Moment hierarchy for the transverse-field Ising ferromagnet on the J₁–J₂ body-centred cubic lattice, J = (−1, −0.6), h = 8

Spins 1/2 with Pauli matrices X, Y, Z sit on the infinite J₁–J₂ body-centred cubic lattice. Its 3D cell has one site (A), and A(1,0,0) is A shifted by (1,0,0) cells. Each cell's seven bonds form two symmetry classes:
class 1, J₁ = −1: A–A(1,0,0), A–A(0,1,0), A–A(0,0,1), A–A(1,1,1) (first neighbours, making a connected net)
class 2, J₂ = −0.6: A–A(1,1,0), A–A(1,0,1), A–A(0,1,1) (second neighbours, making separate nets)
H = Σ J ZᵢZⱼ − h Σ Xᵢ counts each bond once, with h = 8. Bound the ground-state energy per site, e.

Bounds and proved ranges are rounded outwards (lower ends down, upper ends up). Gaps and percentages come from the printed numbers.

Let z₁, z₂ be the means of ⟨ZZ⟩ over each class and x that of ⟨X⟩ over the sites. Then e = −4z₁ − 1.8 z₂ − 8x. Squares give a first bound. Products are symmetrized, so that anticommuting strings cancel, and a string outside H is bounded by ±1.
Call A site 0 and A(1,0,0), A(−1,0,0), A(0,1,0), A(0,−1,0), A(0,0,1), A(0,0,−1), A(1,1,1), A(−1,−1,−1), A(1,1,0), A(−1,−1,0), A(1,0,1), A(−1,0,−1), A(0,1,1), A(0,−1,−1) sites 1 to 14, with T₁ = Z₀Z₁+Z₀Z₂+Z₀Z₃+Z₀Z₄+Z₀Z₅+Z₀Z₆+Z₀Z₇+Z₀Z₈, T₂ = Z₀Z₉+Z₀Z₁₀+Z₀Z₁₁+Z₀Z₁₂+Z₀Z₁₃+Z₀Z₁₄ and T₃ = X₀. For V = −1.254 + 0.07 T₁ + 0.045 T₂ + T₃,
  0 ≤ V² = 1.572516 − 0.17556 T₁ − 0.11286 T₂ − 2.508 T₃ + 0.0049 T₁² + 0.0063 T₁T₂ + 0.14 T₁T₃ + 0.002025 T₂² + 0.09 T₂T₃ + T₃².
On average T₁ = 8z₁, T₂ = 6z₂, T₃ = x, T₁² ≤ 40 + 24z₂, T₁T₂ ≤ 24 + 24z₁, T₁T₃ = 0, T₂² ≤ 36, T₂T₃ = 0 and T₃² = 1, so −1.25328 z₁ − 0.55956 z₂ − 2.508 x ≥ −2.992616.
Multiplying by 3.19 gives e ≥ −9.54645 + R, with the remainder R = −0.00204 z₁ − 0.01501 z₂ + 0.00052 x (rounded away from zero). Since z₁ ≤ 1, z₂ ≤ 1 and x ≥ −1, R ≥ −0.01757. So e ≥ −9.5641.

Any state bounds e from above. These repeat a unit along the given cell vectors, perhaps with commuting or disjoint gates on top, so that interval arithmetic can evaluate them on the infinite lattice.
optimized unit | repeated by | e ≤
one unentangled spin | (1,0,0) (0,1,0) (0,0,1) | −8.5586
one spin with 7 commuting gates exp(−iθSᶻSᶻ), one a bond, in local axes | (1,0,0) (0,1,0) (0,0,1) | −8.5887
one 16-site cluster | (3,2,2) (1,0,−2) (0,2,0) | −8.5722
one 16-site cluster joined by four 4-site gates | (2,2,2) (2,−1,0) (1,2,−1) | −8.5797

The matrix ⟨P†Q⟩ over any list of operators is positive semidefinite in every state. A ground state averaged over symmetries keeps its energy, so entries can be equated under translations and 48 point operations, and many vanish or coincide by spin symmetries and time reversal. Optimizing over the remaining entries, or moments, is a semidefinite program, whose dual certificate is verified in interval arithmetic. The list is centred on A, with 1 included, and reach is the sum of an operator's sites' distances from the centre, in bonds. For example, with A, A(1,0,0), A(1,1,0), A(−1,0,0) as sites 0 to 3, the matrix's real part includes
P \ Q | Z₀ | Z₁ | Z₂ | Z₃ | iY₀
Z₀ | 1 | z₁ | z₂ | z₁ | x
Z₁ | z₁ | 1 | z₁ | ⟨Z₁Z₃⟩ | 0
Z₂ | z₂ | z₁ | 1 | ⟨Z₂Z₃⟩ | 0
Z₃ | z₁ | ⟨Z₁Z₃⟩ | ⟨Z₂Z₃⟩ | 1 | 0
iY₀ | x | 0 | 0 | 0 | 1

rung | operators added (how many) | moments | e ≥ | relative gap to −8.5887 | uncertified z₁, z₂, x | seconds
1 | X, Y, Z to reach 1 (45); H's own bond strings to reach 1 (14) | 27 | −8.7454 | 1.8% | 0.50, 0.49, 0.73 | <0.1
2 | X, Y, Z to reach 2 (195); H's own bond strings to reach 2 (50) | 121 | −8.6511 | 0.73% | 0.51, 0.50, 0.71 | 0.4
3 | other Pauli strings on bonds to reach 1 (112) | 271 | −8.6217 | 0.38% | 0.50, 0.50, 0.71 | 1
4 | X, Y, Z to reach 3 (525); H's own bond strings to reach 3 (160) | 743 | −8.6111 | 0.26% | 0.50, 0.50, 0.71 | 8

Starting from rung 3's −8.6217, each group of operators is either dropped or extended by one shell, and the extensions' gains were used to choose rung 4:
operators | e ≥ if dropped | next reach (how many) | moments | e ≥ if extended
X, Y, Z | −8.6966 | 3 (525) | 567 | −8.6120
H's own bond strings | −8.6217 | 3 (160) | 437 | −8.6213
other Pauli strings on bonds | −8.6511 | 2 (400) | 636 | −8.6118
Dropping X, Y, Z costs most, 0.0749 or 227% of that rung's gap. Of the extensions that were run, that of other Pauli strings on bonds gains most, 0.0099 or 30% of that rung's gap.

Rung 4 raises the −9.5641 worked out above to −8.6111, with a separate certificate that isn't printed. So −8.6111 ≤ e ≤ −8.5887, which is 0.0301 to 0.0525 below the unentangled state's −8.5586. Quantum Monte Carlo on 1000 sites at temperature 1/10 gives an uncertified −8.5893 ± 0.0025. Minimizing and maximizing a mean under rung 3 and e ≤ −8.5887 bounds it too.
symmetry-averaged mean | rung 4, uncertified | best trial state | proved range
z₁ | 0.504 | 0.509 | 0.389 to 0.605
z₂ | 0.498 | 0.504 | 0.379 to 0.601
x | 0.712 | 0.706 | 0.636 to 0.794
ZZ on A–A(1,−1,0) (2 steps) | 0.487 | not run | 0.364 to 0.595
ZZ on A–A(2,1,0) (2 steps) | 0.485 | not run | 0.360 to 0.594
ZZ on A–A(2,−1,0) (3 steps) | 0.482 | not run | 0.358 to 0.597
ZZ on A–A(2,1,−1) (3 steps) | 0.482 | not run | not run

At other values of h, rung 3 and a state with commuting gates, its repeating unit and angles chosen afresh for each row, give these bounds, beside the rung's uncertified means:
h | e ≥ | e ≤ | relative gap | z₁ | z₂ | x | ZZ on A–A(1,−1,0)
2 | −5.9731 | −5.9725 | 0.010% | 0.97 | 0.97 | 0.17 | 0.97
4 | −6.4966 | −6.4913 | 0.082% | 0.88 | 0.88 | 0.35 | 0.88
6 | −7.3768 | −7.3607 | 0.22% | 0.72 | 0.72 | 0.53 | 0.72
10 | −10.2362 | −10.1915 | 0.44% | 0.22 | 0.21 | 0.90 | 0.19
12 | −12.1427 | −12.1277 | 0.12% | 0.07 | 0.06 | 0.98 | 0.03
16 | −16.0948 | −16.0912 | 0.022% | 0.04 | 0.03 | 0.99 | 0.01